O(6) quantum rotors on the plane of coupled ladders

Each site of the infinite plane of coupled ladders (a square lattice whose horizontal bonds are, column by column, rungs and links) has a unit vector n with 6 components, whose squared angular momentum L² has levels l(l + 4). A site has 2 leg bonds, 1 rung bond and 1 link bond.
H = ½ Σ L_i² − 4 Σ_leg n_i·n_j − 2 Σ_rung n_i·n_j − Σ_link n_i·n_j.
Bound the ground-state energy per site, e.

Bounds are rounded outwards (lower ones down, upper ones up). Gaps come from the printed bounds.

Write the coupling as −(11/2)n·γn, where the matrix γ has 4/11 on leg bonds, 2/11 on rung bonds and 1/11 on link bonds. Then −1 ≤ γ ≤ 1, and dropping L² gives e ≥ −11/2. Next give each bond the share |γ_ij| of its ends' kinetic energy. Its ground state is rotation invariant, and there it is |γ_ij| times the pendulum L² − 11 cos θ, with cos θ = n_i·n_j, which is tridiagonal on the zonal harmonics C_l, since cos θ C_l = ((l + 4)C_(l+1) + l C_(l−1))/(2l + 4). Its off-diagonal entries are negative, so putting any positive numbers in place of the C_l bounds it by the least ratio of a row's value to its C_l. Successive ratios C_l/C_(l−1) = 0.288, 0.197, 0.143, 0.132, 1, 1, … give at least −3.174. The shares add up to ½ per site, so e ≥ −1.587.

Completing a square gives L_i² ≥ div F_i − F_i² for any tangent field F_i. For a matrix B = b(γ), let F_i be the part of (Bn)_i tangent to the sphere, and s = n_i·(Bn)_i. Then L_i² ≥ 5(B_ii − s) + s² − (Bn)_i², and s² − 5s ≥ −25/4. What is left of H is a quadratic form in unit vectors, which its extreme eigenvalue bounds, so
e ≥ (5/2) tr b − 25/8 − ½ max(b² + 11γ),
with the trace taken per site and the maximum over −1 ≤ γ ≤ 1. Closed walks, with steps u = 4/11, v = 2/11 and w = 1/11, give tr γ² = 2u² + v² + w² = 37/121 and tr γ⁴ = 6u⁴ + 12u²v² + 12u²w² + v⁴ + 4v²w² + w⁴ ≈ 0.173, while tr γ = tr γ³ = 0.
b = 3.33 − 1.65γ has tr b = 3.33 and b² + 11γ = 11.0889 + 0.011γ + 2.7225γ² ≤ 13.823, so e ≥ −1.712.
b = 3.48 − 1.75γ − 0.58γ² has tr b ≈ 3.30264 and b² + 11γ = 12.1104 − 1.18γ − 0.9743γ² + 2.03γ³ + 0.3364γ⁴ ≤ 12.326, so e ≥ −1.032.
b = 3.44 − 1.6γ − 0.59γ² − 0.33γ³ has tr b ≈ 3.25959 and b² + 11γ = 11.8336 − 0.008γ − 1.4992γ² − 0.3824γ³ + 1.4041γ⁴ + 0.3894γ⁵ + 0.1089γ⁶ ≤ 11.849, so e ≥ −0.901.
The spherical model's b = √(11.00365 − 11γ) has tr b ≥ 3.1470 by Gauss quadrature, so e ≥ −0.760.

From above, independent rotors with |ψ|² = exp(κ cos θ) have ⟨cos θ⟩ = m(κ) = I₃(κ)/I₂(κ) and energy (5/8)κm − (11/2)m². At κ = 3.3, m = 0.4577 and e ≤ −0.208. Let h = 11γn. The Jastrow state |ψ|² = exp(½β Σ n·h) has, by parts, the energy ((5/8)β − ½)⟨n·h⟩. Take β = 0.32. Given the neighbours, n·h has the mean |h|m(β|h|). As m(x)/x falls, |h| ≤ 11, and ⟨h²⟩ ≥ 37 by Griffiths' inequality, ⟨n·h⟩ ≥ (37/11)m(3.52) ≥ 1.609, and e ≤ −0.482. Let |ψ|² be the distribution of the directions of Gaussian vectors, each component with covariance R = (11 + 0.63 − 11γ)^(−1/2). Their correlation ρ ≥ 0.2433, 0.1624 and 0.09043 across bonds gives ⟨n_i·n_j⟩ = (75π/256)ρ ₂F₁(½, ½; 4; ρ²) ≥ 0.2247, 0.1497 and 0.08327. The kinetic energy is ⅛ of the Fisher information under rotations, which forgetting the lengths can't raise. So it is at most (15/4)(R_ii (R⁻¹)_ii − 1) ≤ 0.5580, and e ≤ 0.5580 − 4 × 0.2247 − 0.1497 − 1/2 × 0.08327 ≤ −0.532.

The table collects the lower bounds, by the degree of b. Gaps to −0.532 are relative to the best trial state's |e|, 0.532.
method | e ≥ | gap | seconds
single bonds | −1.587 | 198% | –
degree 1 | −1.712 | 222% | 0.005
degree 2 | −1.032 | 94% | 0.008
degree 3 | −0.901 | 69% | 0.02
degree 5 | −0.801 | 51% | 0.02
degree 8 | −0.773 | 45% | 0.05
square root | −0.760 | 43% | 0.2
So −0.760 ≤ e ≤ −0.532. Second-order perturbation theory gives −(16 + 1/2 × 4 + 1/2 × 1)/30 ≈ −0.617, which isn't excluded. Spin waves give −11/2 + 5/2 × 3.146 ≈ 2.37, above a trial state.

With N components, the coupling scaled as N(N − 1), and the better lower bound's gap relative to the size of the upper bound:
N | factor | e ≥ (bonds) | e ≥ (square root) | e ≤ | state | gap
2 | 1/15 | −0.113 | −0.086 | −0.033 | Jastrow | 161%
3 | 0.2 | −0.330 | −0.193 | −0.099 | Jastrow | 95%
5 | 2/3 | −1.067 | −0.529 | −0.343 | Gaussian | 54%
9 | 2.4 | −3.77 | −1.71 | −1.34 | Gaussian | 28%
16 | 8 | −12.40 | −5.37 | −4.71 | Gaussian | 14%
32 | 496/15 | −50.88 | −21.42 | −20.10 | Gaussian | 6.6%